Periodic minorants for the fluxonium potential 0.5φ² + 10 cos φ + cos 2φ

A Josephson junction shunted by an inductor, at half a flux quantum, has H = 4n² + V in units of its charging energy, with V = 0.5φ² + 10 cos φ + cos 2φ. Here n = −i d/dφ, and φ runs over the whole line. Bound the two lowest levels, E₀ and E₁.

Bounds, including those on π² and E₁ − E₀, are rounded outwards (lower ones down, upper ones up). Gaps come from the printed numbers.

Replacing the cosines by −11 leaves an oscillator of frequency √8, so E₀ ≥ −9.59 and E₁ ≥ −6.76. To do better, take a whole number M, put z = cos(φ/M), and keep the first J of the positive terms in φ² = M²[2(1 − z) + (1/3)(1 − z)² + (4/45)(1 − z)³ + …], for |φ| ≤ πM. Neumann cuts at ±πM only lower the levels, so in each parity the lesser of the inner level and the least V outside is a lower bound. With M = 2, V > 8.6 outside, as π² > 9.8, and J = 1 gives V ≥ 8z⁴ + 12z² − 4z − 5 inside. The inner problem's lowest even and odd states ψ have the sign of a factor G, so μₜ = ∫zᵗGψ dφ are moments of a positive measure (Handy and Bessis). Write (H − E)Gh(z) = GR, with primes for d/dz. Then ∫GRψ dφ = 0 is their recursion.
For E₀, with G = 1 and μ₀ = 1:
  R = (z² − 1)h″ + zh′ + (8z⁴ + 12z² − 4z − 5 − E)h
  8μₜ₊₄ + 12μₜ₊₂ − 4μₜ₊₁ + [(t² − 5) − E]μₜ − t(t − 1)μₜ₋₂ = 0
  μ₄ = 0.625 + 0.125E + 0.5μ₁ − 1.5μ₂
  μ₅ = 0.5μ₁ + 0.125Eμ₁ + 0.5μ₂ − 1.5μ₃
  μ₆ = (−11 − 3E − 12μ₁ + 38μ₂ + 2Eμ₂ + 8μ₃)/16
At E = −1.82,
  h = −z⁶ + 20z⁵ + 40z⁴ − 48z³ − 90z² + 31.1z + 56.39
  h′ = −6z⁵ + 100z⁴ + 160z³ − 144z² − 180z + 31.1
  h″ = −30z⁴ + 400z³ + 480z² − 288z − 180
  R = −8z¹⁰ + 160z⁹ + 308z⁸ − 140z⁷ − 352.82z⁶ − 50.8z⁵ + 105.92z⁴ + 53.84z³ − 1.52z² − 5.358z + 0.6798
R is positive for −1 < z < 1, with minimum 0.061 at z ≈ 0.165. As h > 0 too, the local energy E + R/h exceeds E, and E₀ > −1.82 (Barta).
For E₁, with G = sin(φ/4) and μ₀ = 1:
  R = (z² − 1)h″ + (2z + 1)h′ + (8z⁴ + 12z² − 4z − 4.75 − E)h
  8μₜ₊₄ + 12μₜ₊₂ − 4μₜ₊₁ + [0.25(4t² + 4t − 19) − E]μₜ + tμₜ₋₁ − t(t − 1)μₜ₋₂ = 0
  μ₄ = (19 + 4E + 16μ₁ − 48μ₂)/32
  μ₅ = (−4 + 11μ₁ + 4Eμ₁ + 16μ₂ − 48μ₃)/32
  μ₆ = (−41 − 12E − 64μ₁ + 134μ₂ + 8Eμ₂ + 32μ₃)/64
At E = −1.74,
  h = z⁶ + 4z⁵ + 1.5z⁴ − 13z³ − 11z² + 11.26z + 10.97
  h′ = 6z⁵ + 20z⁴ + 6z³ − 39z² − 22z + 11.26
  h″ = 30z⁴ + 80z³ + 18z² − 78z − 22
  R = 8z¹⁰ + 32z⁹ + 24z⁸ − 60z⁷ − 47.01z⁶ + 42.04z⁵ + 23.245z⁴ − 11.75z³ − 3.29z² + 0.7474z + 0.2403
R is positive for −1 < z < 1, with minimum 0.017 at z ≈ 0.424. Also h > 0, so E₁ > −1.74.

The table has the best bounds found for other M and J too, each with an exactly checked h. Diagonalization guides the choice of M, E and the highest moment, and the times leave out the lower orders run first. The gap is from E₀'s lower bound to its best upper bound, which is given below, relative to E₁ − E₀ ≈ 0.0374.

M | J | highest moment in either parity | E₀ ≥ | E₁ ≥ | gap | seconds
2 | 1 | 12 | −1.75 | −1.73 | 22 | 0.2
2 | 2 | 16 | −1.19 | −1.16 | 6.6 | 0.3
3 | 1 | 20 | −1.30 | −1.27 | 9.5 | 0.4
3 | 3 | 24 | −0.955 | −0.918 | 0.32 | 0.6
4 | 4 | 40 | −0.94321 | −0.90585 | 0.0096 | 2
5 | 8 | 48 | −0.942851133 | −0.9054882 | 1.2×10⁻⁶ | 4

For M = 3 and J = 3 the potential is 32z⁶ − 48z⁴ + 39.6z³ + 20.7z² − 43.2z + 9.9. Moments up to z⁸, z¹², z¹⁶, z²⁰ and z²⁴ give E₀ ≥ −4.6, −1.14, −0.980, −0.956 and −0.955.

From above, a Gaussian of variance v, and φ times it, have the energies
  1/v + 0.5v + 10 exp(−0.5v) + exp(−2v)
  3/v + 1.5v + 10(1 − v) exp(−0.5v) + (1 − 4v) exp(−2v)

oscillator states of each parity | v | E₀ ≤ | E₁ ≤
1 | 3 | 4.07 | 1.02
4 | 1 | −0.927 | −0.90474
12 | 0.7 | −0.942851086 | −0.9054869
45 | 0.6 | −0.942851088 | −0.9054869

So the best bounds put the transition energy E₁ − E₀ in [0.03736288, 0.03736424].